Onsager's lower bound for U²⁴⁺

The uranium ion U²⁴⁺ has 68 electrons and a fixed nucleus, with H = Σᵢ(−½∇ᵢ² − 92/rᵢ) + W (continuum, nonrelativistic, atomic units), where W sums 1/rᵢⱼ over 2278 pairs. Bound its lowest energy E by replacing W with a one-electron potential.

Bounds are rounded outwards (lower ones down, upper ones up). Gaps and percentages come from the printed numbers.

The Hartree–Fock determinant [Xe] 4f¹⁴ ¹S gives E ≤ −25448. Its repulsion, 8007, is a spherical Hartree energy of 8416 less X = 409 for exchange and self-interaction. Dropping W leaves hydrogenic shells with 2, 8, 18, 32 and 8 electrons, so E ≥ −92²(2/2 + 8/8 + 18/18 + 32/32 + 8/50) ≥ −35211.

Smear each electron into a unit cloud ∝ exp(−|x − xᵢ|²/s²). By Newton's theorem two clouds repel by at most 1/rᵢⱼ, and the 68 clouds minus any screening charge σ have positive Coulomb energy, a square that we drop. If σ is a sum of Gaussians with charges q and radii a,

W ≥ Σᵢu(rᵢ) − D,  u(r) = Σq erf(r/√(a² + s²))/r − 1/(√(2π)s),  D = ΣΣqq′/√(π(a² + a′²)).

The electrons are now independent, so E is at least the sum of the 68 lowest levels of −½∇² − 92/r + u, less D. One Gaussian, with q = 57.1, a = 0.18 and s = 0.049, makes u = 57.1 erf(r/√0.034801)/r − 1/(0.049√(2π)) and D = 57.1²/(0.18√(2π)) ≤ 7226.20. Sturm counts bound the levels from below, per electron: 1s² −3895.94, 2s² −736.33, 2p⁶ −732.02, 3s² −200.21, 3p⁶ −193.22, 3d¹⁰ −177.95, 4s² −79.87, 4p⁶ −75.49, 4d¹⁰ −66.13, 4f¹⁴ −50.49, 5s² −47.41, 5p⁶ −45.46, so E ≥ −19344.32 − 7226.20 ≥ −26571.

Mean radii run from 0.016 to 0.72, so let each electron take, at each r, the allowed s that makes u largest. Each row refits the parameters (the first four rows start from the later ones), and its gap is measured from −25448.

Gaussians in σ | total charge | allowed widths | E ≥ | gap | gap/X | seconds
1 | 57.1 | 0.049 | −26571 | 1123 | 2.75 | 0.8
5 | 68.1 | 0.04 | −26205 | 757 | 1.85 | 1
4 | 68 | 0.024, 0.075 | −25966 | 518 | 1.27 | 2
5 | 68.02 | 0.019, 0.042, 0.099 | −25905 | 457 | 1.12 | 2
1 | 54.5 | all | −26370 | 922 | 2.25 | 0.7
2 | 65.1 | all | −25890 | 442 | 1.08 | 0.9
3 | 66.1 | all | −25850 | 402 | 0.983 | 2
4 | 67.6 | all | −25845 | 397 | 0.971 | 3
5 | 68 | all | −25843 | 395 | 0.966 | 5

Of the first row's gap, more Gaussians alone remove 33%, free widths alone 18%, and both 65%.

With the single width 0.04, (q, a) = (1.5, 0.038), (3.8, 0.054), (15.7, 0.1), (35.7, 0.28), (11.4, 0.58) gives D ≤ 8008.17 and, per electron, the lower bounds 1s² −3823.01, 2s² −693.13, 2p⁶ −681.36, 3s² −193.02, 3p⁶ −184.04, 3d¹⁰ −163.77, 4s² −68.93, 4p⁶ −64.47, 4d¹⁰ −55.31, 4f¹⁴ −42.29, 5s² −36.15, 5p⁶ −34.28, so E ≥ −18196.24 − 8008.17 ≥ −26205.

The last row's (q, a) = (1.7, 0.016), (5.7, 0.045), (14.9, 0.11), (34.1, 0.28), (11.6, 0.6) gives D ≤ 8271.21 (the unrounded sum of self-energies near 72.1, 288, 805, 1657, 89.5 and cross terms near 229, 257, 233, 37.1, 806, 773, 124, 1906, 320, 674). At a few radii, with one term for each Gaussian and the smeared electron's self-energy last, adding the terms as rounded:

r | best s | u(r) | screened charge 92 − ru
0.01 | 0.011 | 91 + 137 + 152 + 137 + 22 − 36 = 503 | 87.0
0.03 | 0.017 | 53 + 118 + 147 + 137 + 22 − 23 = 454 | 78.4
0.1 | 0.036 | 17.0 + 56.2 + 116.0 + 130.8 + 21.6 − 11.1 = 330.5 | 59.0
0.3 | 0.085 | 5.7 + 19.0 + 49.6 + 96.9 + 20.0 − 4.7 = 186.5 | 36.1
1 | 0.36 | 1.70 + 5.70 + 14.90 + 34.03 + 11.10 − 1.11 = 66.32 | 25.7

Its lowest levels, beside those of the bare nucleus:

subshell | electrons | −92²/2n² | level ≥ | running sum
1s | 2 | −4232 | −3745.73 | −7491.46
2s | 2 | −1058 | −673.77 | −8839.00
2p | 6 | −1058 | −654.62 | −12766.72
3s | 2 | −470 | −188.20 | −13143.12
3p | 6 | −470 | −178.43 | −14213.70
3d | 10 | −470 | −159.71 | −15810.80
4s | 2 | −265 | −64.34 | −15939.48
4p | 6 | −265 | −59.72 | −16297.80
4d | 10 | −265 | −50.97 | −16807.50
4f | 14 | −265 | −38.77 | −17350.28
5s | 2 | −169 | −29.16 | −17408.60
5p | 6 | −169 | −27.17 | −17571.62

So E ≥ −17571.62 − 8271.21 ≥ −25843, and the gap of 395 is 1.6% of the upper bound's size and 4.9% of the repulsion. Deleting each Gaussian in turn, without refitting, costs 74, 367, 1089, 1942 and 95.

Evaluating each step in the determinant splits the gap (uncertified):

source | first row | last row
smearing | 476 | 172
square: clouds about their mean | 293 | 218
square: that mean minus σ | 292 | 1
the rest: orbital relaxation, mesh and rounding | 62 | 4

The hole energy, u minus the potential of σ, stands in for exchange. Per electron:

orbital | ⟨r⟩ | s there | exchange | hole energy | ratio
1s | 0.016 | 0.013 | −32.4 | −49.1 | 1.5
2s | 0.069 | 0.028 | −13.5 | −23.5 | 1.7
2p | 0.058 | 0.025 | −13.5 | −26.1 | 1.9
3s | 0.17 | 0.054 | −6.99 | −12.6 | 1.8
3p | 0.16 | 0.051 | −6.86 | −13.3 | 1.9
3d | 0.14 | 0.046 | −6.70 | −14.1 | 2.1
4s | 0.36 | 0.10 | −3.79 | −6.83 | 1.8
4p | 0.36 | 0.10 | −3.63 | −6.92 | 1.9
4d | 0.36 | 0.10 | −3.33 | −6.92 | 2.1
4f | 0.34 | 0.095 | −2.95 | −6.84 | 2.3
5s | 0.70 | 0.23 | −1.48 | −3.20 | 2.2
5p | 0.72 | 0.23 | −1.27 | −3.13 | 2.5

Summed over the determinant's electrons, hole energies overshoot exchange by 33, 96, 124, 116 and 15 in shells n = 1, 2, 3, 4 and 5. The gap is 15 times the 5p orbital's binding energy, 26.1, far too coarse for ionization energies.